Building the Kantorovich potential of three electrons on 9 sites of a triangular lattice

A finite lattice model has three electrons, at most two per site. Along two unit vectors at 60°, the sites are A (2,0), B (2,1), C (3,1), D (4,1), E (1,2), F (2,2), G (0,3), H (1,3), J (2,3):

   A
    B C D
   E F
  G H J

The Coulomb pair energy 120/r is rounded to w = 120, 69, 60, 45, 40, 35 at squared distances r² = 1, 3, 4, 7, 9, 12. A pair on one site has w = 240. The mean occupations are ρ = A 0.3, B 0.2, C 0.5, D 0.3, E 0.5, F 0.4, G 0.5, H 0.1, J 0.2. A plan is a mixture of configurations (lists of occupied sites) with these means, and V is the least mean repulsion of any plan. No quantum state with these occupations has less.

The pair energies are
    A   B   C   D   E   F   G   H   J
A 240 120  69  45  69  60  45  45  40
B     240 120  60 120 120  60  69  60
C         240 120  69 120  45  60  69
D             240  45  69  35  45  60
E                 240 120 120 120  69
F                     240  69 120 120
G                         240 120  60
H                             240 120
J                                 240

Given any potential u on the sites, call a configuration's repulsion minus its sum of u its net energy. If c is the lowest of the 156 net energies, averaging gives V ≥ c + Σ u_i ρ_i. Start from the Fermi–Amaldi potential, 2/3 of Σ_j w_ij ρ_j, rounded: u = A 158, B 213, C 217, D 161, E 231, F 233, G 193, H 191, J 166. The lowest is DFG, with c = 173 − 161 − 233 − 193 = −414, so V ≥ −414 + 604.3 = 190.3.

If every lowest configuration has at most k electrons in a set S, but ρ(S) > k, raising u on S by δ gains δ(ρ(S) − k), until a fuller configuration ties. Each step scans many sets for an S with a large gain. It lists the configurations that are lowest, then one that ties with them soonest and its present net energy.
1. S = BEFH has ρ = 1.2 but gets 1 from DFG. BDH has 2 there, at 174 − 213 − 161 − 191 = −391, so δ = 23. Now u = (158, 236, 217, 161, 254, 256, 193, 214, 166), c = −437, V ≥ 194.9.
2. S = ACDJ has ρ = 1.3 but gets 1 from BDH, DEF, DFG. CEJ has 2 there, at 207 − 217 − 254 − 166 = −430, so δ = 7. Now u = (165, 236, 224, 168, 254, 256, 193, 214, 173), c = −444, V ≥ 197.
3. S = ABCF has ρ = 1.4 but gets 1 from BDH, CEJ, DEF, DFG. AFG has 2 there, at 174 − 165 − 256 − 193 = −440, so δ = 4. Now u = (169, 240, 228, 168, 254, 260, 193, 214, 173), c = −448, V ≥ 198.6.
4. S = ABCDEG has ρ = 2.3 but gets 2 from AFG, BDH, CEJ, DEF, DFG. BDG has 3 there, at 155 − 240 − 168 − 193 = −446, so δ = 2. Now u = (171, 242, 230, 170, 256, 260, 195, 214, 173), c = −452, V ≥ 199.2.
5. S = ACD has ρ = 1.1 but gets 1 from AFG, BDG, BDH, CEJ, DEF, DFG. ACE has 2 there, at 207 − 171 − 230 − 256 = −450, so δ = 2. Now u = (173, 242, 232, 172, 256, 260, 195, 214, 173), c = −454, V ≥ 199.4.
6. S = BCEFGH has ρ = 2.2 but gets 2 from ACE, AFG, BDG, BDH, CEJ, DEF, DFG. CEH has 3 there, at 249 − 232 − 256 − 214 = −453, so δ = 1. Now u = (173, 243, 233, 172, 257, 261, 196, 215, 173), c = −456, V ≥ 199.6.

The lowest configurations can now be mixed into ρ, and such a plan attains the bound:
probability | configuration | repulsion | sum of u
0.2 | AFG | 60 + 45 + 69 = 174 | 630
0.2 | BDG | 60 + 60 + 35 = 155 | 611
0.2 | CEJ | 69 + 69 + 69 = 207 | 663
0.1 | ACE | 69 + 69 + 69 = 207 | 663
0.1 | CEH | 69 + 60 + 120 = 249 | 705
0.1 | CFG | 120 + 45 + 69 = 234 | 690
0.1 | DEF | 45 + 69 + 120 = 234 | 690
Hence V = 0.2·174 + 0.2·155 + 0.2·207 + 0.1·207 + 0.1·249 + 0.1·234 + 0.1·234 = 199.6, which is 253.76 below the mean field, ½Σ_ij w_ij ρ_i ρ_j = 453.36. Relative to that 253.76, the gap was 3.7% initially, 1.9% after step 1, 0.39% after step 3 and 0.079% after step 5.